Weighted clusters for the spin-1/2 XXZ model on the hyperhoneycomb lattice, J = (1, 0.8), Δ = 0.5

Spins 1/2 sit on the infinite hyperhoneycomb lattice (the three-coordinated net (10,3)-b). Its 3D cell has four sites (A1 to A4), and A2(0,1,0) is A2 shifted by (0,1,0) cells. Each cell's six bonds form two symmetry classes:
class 1, J₁ = 1: A1–A4, A2–A3 (making dimers)
class 2, J₂ = 0.8: A1–A2, A1–A2(0,1,0), A3–A4(0,0,−1), A3–A4(1,0,−1) (making chains)
H = Σ J (SˣᵢSˣⱼ + SʸᵢSʸⱼ + Δ SᶻᵢSᶻⱼ) counts each bond once, with Δ = 0.5 and ħ = 1. Bound the ground-state energy per site, e.

Bounds are rounded outwards (lower ones down, upper ones up). Unless stated otherwise, gaps and percentages come from the printed numbers.

Let t₁, t₂ be the means of ⟨SˣSˣ + SʸSʸ⟩ over each class and z₁, z₂ those of ⟨SᶻSᶻ⟩ over each class. Then e = 0.5 t₁ + 0.8 t₂ + 0.25 z₁ + 0.4 z₂. One bond splits by its total Sᶻ, with levels −0.625, 0.375, 0.125 in class 1; −0.5, 0.3, 0.1 in class 2. Term by term, e ≥ −(1/2) × 0.625 − 0.5 = −0.8125.

Any state bounds e from above. These repeat a unit along the given cell vectors, perhaps with commuting or disjoint gates on top, so that interval arithmetic can evaluate them on the infinite lattice.
optimized unit | repeated by | e ≤
four unentangled spins | (1,0,0) (0,1,0) (0,0,1) | −0.325 + 10⁻⁶
four spins with 6 commuting gates exp(−iθSᶻSᶻ), one a bond, in local axes | (1,0,0) (0,1,0) (0,0,1) | −0.4043
one 16-site cluster | (2,0,0) (1,0,−1) (0,2,0) | −0.3911
one 16-site cluster joined by four 4-site gates | (2,0,0) (1,0,−1) (0,2,0) | −0.4113

For Anderson's cluster bound, spread one cell's total couplings, 2 for t₁, 3.2 for t₂, 1 for z₁ and 1.6 for z₂, over the matching terms in a cluster, to make an operator W. Averaged over its symmetry copies, ⟨W⟩ = 4e in the ground state, so e ≥ λ/4 for its lowest eigenvalue λ. The weights can be tuned, and other terms added with weights that cancel over equivalent places, since neither changes that average. These are six of 39 clusters tried with tuned weights, each the best trade-off of bound and simplicity in its size range, except IV, picked as a weaker contrast:
I, a class-2 bond with three of its four neighbours: A1, A2, A3, A4, A1(0,−1,0)
II, a class-2 bond with its four neighbours and one further site: A1, A2, A3, A4, A1(0,−1,0), A2(0,1,0), A3(0,1,0)
III, a class-2 bond with its four neighbours and three further sites: A1, A2, A3, A4, A1(0,−1,0), A2(0,1,0), A3(0,1,0), A4(0,−1,0), A1(0,1,0)
IV, a class-1 bond with its four neighbours and four further sites: A1, A4, A2, A2(0,1,0), A3(0,0,1), A3(−1,0,1), A1(0,1,0), A1(0,−1,0), A4(1,0,0), A4(−1,0,0)
V, A1 with its three neighbours and eight further sites: A1, A4, A2, A2(0,1,0), A3, A3(0,1,0), A3(0,0,1), A3(−1,0,1), A1(0,1,0), A1(0,−1,0), A4(0,1,0), A4(0,−1,0)
VI, a class-1 bond with its four neighbours and eight further sites: A1, A4, A2, A2(0,1,0), A3(0,0,1), A3(−1,0,1), A1(0,1,0), A1(0,−1,0), A4(1,0,0), A4(−1,0,0), A3, A2(0,0,1), A3(0,1,0), A2(−1,0,1)

The table has certified lower bounds on e, with the number of free weights in brackets. The gap is from a row's best bound to the best trial state's energy, relative to that energy's magnitude, 0.4113.
cluster | sites | bonds by class | equal weights | tuned weights | added pair terms | added four-site terms | gap | seconds
I | 5 | 2+2 | −0.4945 | −0.4724 (4) | −0.4652 (8) | −0.4652 (13) | 13% | 0.2
II | 7 | 3+3 | −0.4772 | −0.4574 (8) | −0.4510 (24) | −0.4509 (158) | 9.6% | 1
III | 9 | 4+4 | −0.4673 | −0.4495 (12) | −0.4449 (48) | not run | 8.2% | 1
IV | 10 | 1+8 | −0.5761 | −0.4579 (2) | −0.4458 (4) | −0.4457 (6) | 8.4% | 2
V | 12 | 5+6 | −0.4747 | −0.4384 (8) | −0.4321 (30) | not run | 5.1% | 6
VI | 14 | 5+8 | −0.4562 | −0.4341 (4) | −0.4296 (12) | not run | 4.4% | 7
On VI, tuned weights close 49% of the gap from −0.4562 and added pair terms 10%.

Number the sites of VI from 1 to 14. Each row's terms share its weight evenly.
for | terms | equal weight | mean in a ground state of that W | tuned weight
t₁ | 1–2 | 0.4 | −0.320 | 1.3
t₁ | 3–11, 4–13, 5–12, 6–14 | 1.6 | −0.336 | 0.7
t₂ | 1–3, 1–4, 2–5, 2–6 | 1.6 | −0.230 | 2.8
t₂ | 3–8, 4–7, 5–9, 6–10 | 1.6 | −0.336 | 0.4
z₁ | 1–2 | 0.2 | −0.105 | 0.4
z₁ | 3–11, 4–13, 5–12, 6–14 | 0.8 | −0.117 | 0.6
z₂ | 1–3, 1–4, 2–5, 2–6 | 0.8 | −0.057 | 1
z₂ | 3–8, 4–7, 5–9, 6–10 | 0.8 | −0.117 | 0.6
Equal weights let t₂ be −0.336 on 3–8 but −0.230 on the equivalent 1–3. Tuning gives these two terms the weights 0.10 and 0.70, and both means become −0.269 in a mixture of the tuned W's lowest states. For total Sᶻ = 0, 1, 2, 3, 4, W's lowest levels are −1.7362, −1.7300, −1.7094, −1.6572, −1.4842, and no other sector goes below the least of them. With these rounded weights, interval Cholesky factorization proves W ≥ −1.7363, so e ≥ −0.4341.

That optimum still tells apart operators that the lattice makes equivalent. Added terms equalize the sets (a), (b) and (c) in turn, each the best of up to four tried, using five of the eight further free weights.
set | added terms | mean just before its turn | weight
(a) | SˣSˣ + SʸSʸ on 1–5, 1–6, 2–3, 2–4 | 0.192 | −0.14
(a) | SˣSˣ + SʸSʸ on 1–11, 1–13, 2–12, 2–14 | 0.191 | −0.36
(a) | SˣSˣ + SʸSʸ on 7–13, 8–11, 9–12, 10–14 | 0.220 | 0.5
(b) | Sᶻ₁Sᶻ₅, Sᶻ₁Sᶻ₆, Sᶻ₂Sᶻ₃, Sᶻ₂Sᶻ₄ | 0.009 | −0.06
(b) | Sᶻ₁Sᶻ₁₁, Sᶻ₁Sᶻ₁₃, Sᶻ₂Sᶻ₁₂, Sᶻ₂Sᶻ₁₄ | 0.013 | −0.27
(b) | Sᶻ₇Sᶻ₁₃, Sᶻ₈Sᶻ₁₁, Sᶻ₉Sᶻ₁₂, Sᶻ₁₀Sᶻ₁₄ | 0.047 | 0.33
(c) | SˣSˣ + SʸSʸ on 1–9, 1–10, 2–7, 2–8 | −0.182 | 0.21
(c) | SˣSˣ + SʸSʸ on 3–13, 4–11, 5–14, 6–12 | −0.195 | −0.21
The eight earlier weights are now 1.2, 0.8, 2.61, 0.59, 0.59, 0.41, 1.11, 0.49. With this rounding, W ≥ −1.7187, so e ≥ −0.4297, a gain of 0.0044. With unrounded weights, the three steps bring 52%, 40% and 8% of the gain. The table's −0.4296 comes from a separate certificate, with all twelve free weights tuned to seven decimals.

The best lower bound is the table's entry for VI with added pair terms, whose certificate isn't printed. So −0.4296 ≤ e ≤ −0.4113, which is 0.0863 to 0.1046 below the unentangled state's −0.325. Quantum Monte Carlo on 1024 sites at temperature 1/40 gives an uncertified −0.4141 ± 0.0001, 85% of the way from the lower bound to the upper.
uncertified mean | optimum of cluster VI | best trial state | difference × coefficient in e
t₁ | −0.3233 | −0.3105 | 0.0064
t₂ | −0.2645 | −0.2569 | 0.0061
z₁ | −0.1090 | −0.0980 | 0.0028
z₂ | −0.0727 | −0.0651 | 0.0030
The last column adds up to 0.0183, which is cluster VI's gap.

Retuning cluster V, without added terms, at other values of Δ gives these bounds, beside its uncertified means:
Δ | e ≥ | t₁ | t₂ | z₁ | z₂
−0.1 | −0.3787 | −0.32 | −0.29 | −0.08 | −0.06
0.1 | −0.3966 | −0.32 | −0.28 | −0.09 | −0.06
0.3 | −0.4166 | −0.32 | −0.28 | −0.10 | −0.07
0.7 | −0.4627 | −0.32 | −0.27 | −0.12 | −0.09
0.9 | −0.4904 | −0.31 | −0.25 | −0.14 | −0.10
1.3 | −0.5645 | −0.26 | −0.19 | −0.18 | −0.15
Used as a trial state at another Δ, the original ground state has energy e + (0.5 z₁ + 0.8 z₂)(Δ − 0.5), which can't be below that row's bound. Since e ≤ −0.4113, Δ = 1.3 gives 0.5 z₁ + 0.8 z₂ ≥ (−0.5645 + 0.4113)/0.8 ≥ −0.192 and Δ = −0.1 gives 0.5 z₁ + 0.8 z₂ ≤ (−0.3787 + 0.4113)/(−0.6) ≤ −0.054.